Weighted clusters for the SU(4) Heisenberg model on the triangular kagome lattice, J = (1, 0.6)

SU(4) spins, each with four colours, sit on the infinite triangular kagome lattice (a kagome lattice with a small triangle set into each triangle). Its 2D cell has nine sites (A1 to A3, B1 to B6), and B5(0,−1) is B5 shifted by (0,−1) cells. Each cell's 18 bonds form two symmetry classes:
class 1, J₁ = 1: A1–B1, A1–B3, A1–B5(0,−1), A1–B6(0,−1), A2–B1, A2–B2, A2–B4, A2–B5, A3–B2, A3–B3, A3–B4(−1,0), A3–B6(−1,0) (making a connected net)
class 2, J₂ = 0.6: B1–B2, B1–B3, B2–B3, B4–B5, B4–B6, B5–B6 (making triangles)
H = Σ J Pᵢⱼ counts each bond once. Pᵢⱼ swaps two sites' colours. Bound the ground-state energy per site, e.

Bounds are rounded outwards (lower ones down, upper ones up). Unless stated otherwise, gaps and percentages come from the printed numbers.

Let p₁, p₂ be the means of ⟨P⟩ over each class. Then e = (4/3)p₁ + 0.4 p₂. The contents of Young diagrams with at most four rows show 4p₁ ≥ −3 on a four-arm star (A1, B1, B3, B5(0,−1), B6(0,−1)) and 2p₁ + 2p₂ ≥ −3 on a four-arm star (B1, A1, A2, B2, B3). Multiplying by 7/30 and 0.2 and summing gives e ≥ −1.3000.

Any state bounds e from above. These repeat a unit along the given cell vectors, perhaps with commuting or disjoint gates on top, so that interval arithmetic can evaluate them on the infinite lattice.
optimized unit | repeated by | e ≤
nine unentangled spins | (1,0) (0,1) | 10⁻⁶
two 8-site, one 6-site and one 5-site cluster | (1,1) (1,−2) | −0.7628
two 8-site, one 6-site and one 5-site cluster joined by seven 2-site gates | (1,1) (1,−2) | −0.7873

For Anderson's cluster bound, spread one cell's total couplings, 12 for p₁ and 3.6 for p₂, over the matching terms in a cluster, to make an operator W. Averaged over its symmetry copies, ⟨W⟩ = 9e in the ground state, so e ≥ λ/9 for its lowest eigenvalue λ. The weights can be tuned, and other terms added with weights that cancel over equivalent places, since neither changes that average. These are five of 38 clusters tried with tuned weights, each the best trade-off of bound and simplicity in its size range, except III, picked as a weaker contrast:
I, B1 with its four neighbours: B1, B2, B3, A1, A2
II, a class-1 bond with four of its five neighbours and one further site: A1, B1, B3, B2, A2, B6(0,−1), A3
III, A1 with its four neighbours and two further sites: A1, B1, B3, B5(0,−1), B6(0,−1), B2, B4(0,−1)
IV, B1 with its four neighbours and three further sites: B1, B2, B3, A3, A1, A2, B4(−1,0), B6(−1,0)
V, A1 with its four neighbours and five further sites: A1, B1, B3, B5(0,−1), B6(0,−1), B2, B4(0,−1), A2(0,−1), A2, A3

The table has certified lower bounds on e, with the number of free weights in brackets. The gap is from a row's best bound to the best trial state's energy, relative to 1.2206, that state's depth below the infinite-temperature energy 13/30.
cluster | sites | bonds by class | equal weights | tuned weights | added pair terms | added three-site terms | gap | seconds
I | 5 | 4+3 | −1.3684 | −1.2323 (2) | none free | −1.2323 (3) | 36% | 0.1
II | 7 | 7+3 | −1.1312 | −1.0996 (8) | −1.0996 (12) | −1.0996 (26) | 26% | 0.4
III | 7 | 4+6 | −1.2348 | −1.1767 (1) | none free | none free | 32% | 0.4
IV | 8 | 8+4 | −1.2217 | −1.0576 (5) | −1.0541 (7) | −1.0484 (15) | 21% | 0.9
V | 10 | 10+6 | −1.1619 | −1.0386 (14) | −1.0274 (32) | not run | 20% | 6
On V, tuned weights close 33% of the gap from −1.1619 and added pair terms 3.0%.

Number the sites of V from 1 to 10. Each row's terms share its weight evenly.
for | terms | equal weight | mean in a ground state of that W | tuned weight
p₁ | 1–2 | 1.2 | −0.326 | 2.18
p₁ | 1–3 | 1.2 | −0.326 | 2.18
p₁ | 1–4 | 1.2 | −0.476 | 1.37
p₁ | 1–5 | 1.2 | −0.820 | 1.12
p₁ | 2–9 | 1.2 | −0.945 | 1.12
p₁ | 3–10 | 1.2 | −0.945 | 1.12
p₁ | 4–8 | 1.2 | −0.757 | 0.65
p₁ | 6–9 | 1.2 | −0.752 | 0.99
p₁ | 6–10 | 1.2 | −0.752 | 0.99
p₁ | 7–8 | 1.2 | −0.991 | 0.28
p₂ | 2–3 | 0.6 | 0.037 | 0.82
p₂ | 2–6 | 0.6 | −0.606 | 1.04
p₂ | 3–6 | 0.6 | −0.606 | 1.04
p₂ | 4–5 | 0.6 | −0.848 | 0.17
p₂ | 4–7 | 0.6 | −0.827 | 0.06
p₂ | 5–7 | 0.6 | −0.394 | 0.47
Equal weights let p₁ be −0.991 on 7–8 but −0.326 on the equivalent 1–3. Tuning gives these two terms the weights 0.28 and 2.2, and both means become −0.592 in a mixture of the tuned W's lowest states. For the Young diagrams [4,2,2,2], [3,3,2,2], [3,3,3,1], [4,3,2,1], [5,2,2,1], W's lowest levels are −9.3511, −9.3489, −9.3404, −9.1220, −8.5936, and no other sector goes below the least of them. With these rounded weights, interval Cholesky factorization proves W ≥ −9.3511, so e ≥ −1.0391. The table's −1.0386 comes from a separate certificate, with the weights tuned to seven decimals.

That optimum still tells apart operators that the lattice makes equivalent. Added terms equalize the sets (a), (b) and (c) in turn, each the best of up to four tried, using nine of the 18 further free weights.
set | added terms | mean just before its turn | weight
(a) | P on 1–6 | 0.294 | 0.37
(a) | P on 1–7 | −0.041 | −0.38
(a) | P on 2–10 | 0.112 | 0.08
(a) | P on 3–9 | 0.112 | 0.06
(a) | P on 5–8 | 0.126 | −0.13
(b) | P on 1–8 | 0.205 | −0.1
(b) | P on 1–9 | 0.299 | 0.05
(b) | P on 1–10 | 0.299 | 0.05
(b) | P on 9–10 | 0.320 | 0
(c) | P on 3–8 | 0.264 | 0.02
(c) | P on 4–10 | 0.174 | 0.01
(c) | P on 5–9 | 0.056 | −0.03
The 16 earlier weights are now 1.95, 2.04, 1.71, 1.32, 1.28, 1.27, 0.68, 0.78, 0.77, 0.2, 1, 0.87, 0.91, 0.14, 0.11, 0.57. With this rounding, W ≥ −9.2715, so e ≥ −1.0302, a gain of 0.0089. With unrounded weights, the three steps bring 90%, 6% and 4% of the gain. The table's −1.0274 comes from a separate certificate, with all 32 free weights tuned to seven decimals.

The best lower bound is the table's entry for V with added pair terms, whose certificate isn't printed. So −1.0274 ≤ e ≤ −0.7873, which is 0.7873 to 1.0274 below the unentangled state's 0.
uncertified mean | optimum of cluster V | best trial state | difference × coefficient in e
p₁ | −0.6014 | −0.4358 | 0.2208
p₂ | −0.5638 | −0.5157 | 0.0192
The last column adds up to 0.2400, which differs from cluster V's gap of 0.2401 owing to rounding.

Retuning cluster IV, without added terms, at other values of J₂ gives these bounds, beside its uncertified means:
J₂ | e ≥ | p₁ | p₂
0 | −0.9225 | −0.69 | −0.08
0.2 | −0.9432 | −0.68 | −0.23
0.4 | −0.9897 | −0.65 | −0.44
0.8 | −1.1426 | −0.58 | −0.69
1 | −1.2434 | −0.52 | −0.82
1.4 | −1.4761 | −0.47 | −0.91
Used as a trial state at another J₂, the original ground state has energy e + ((2/3)p₂)(J₂ − 0.6), which can't be below that row's bound. Since e ≤ −0.7873, J₂ = 0 gives p₂ ≤ (−0.9225 + 0.7873)/(−0.4) ≤ 0.338.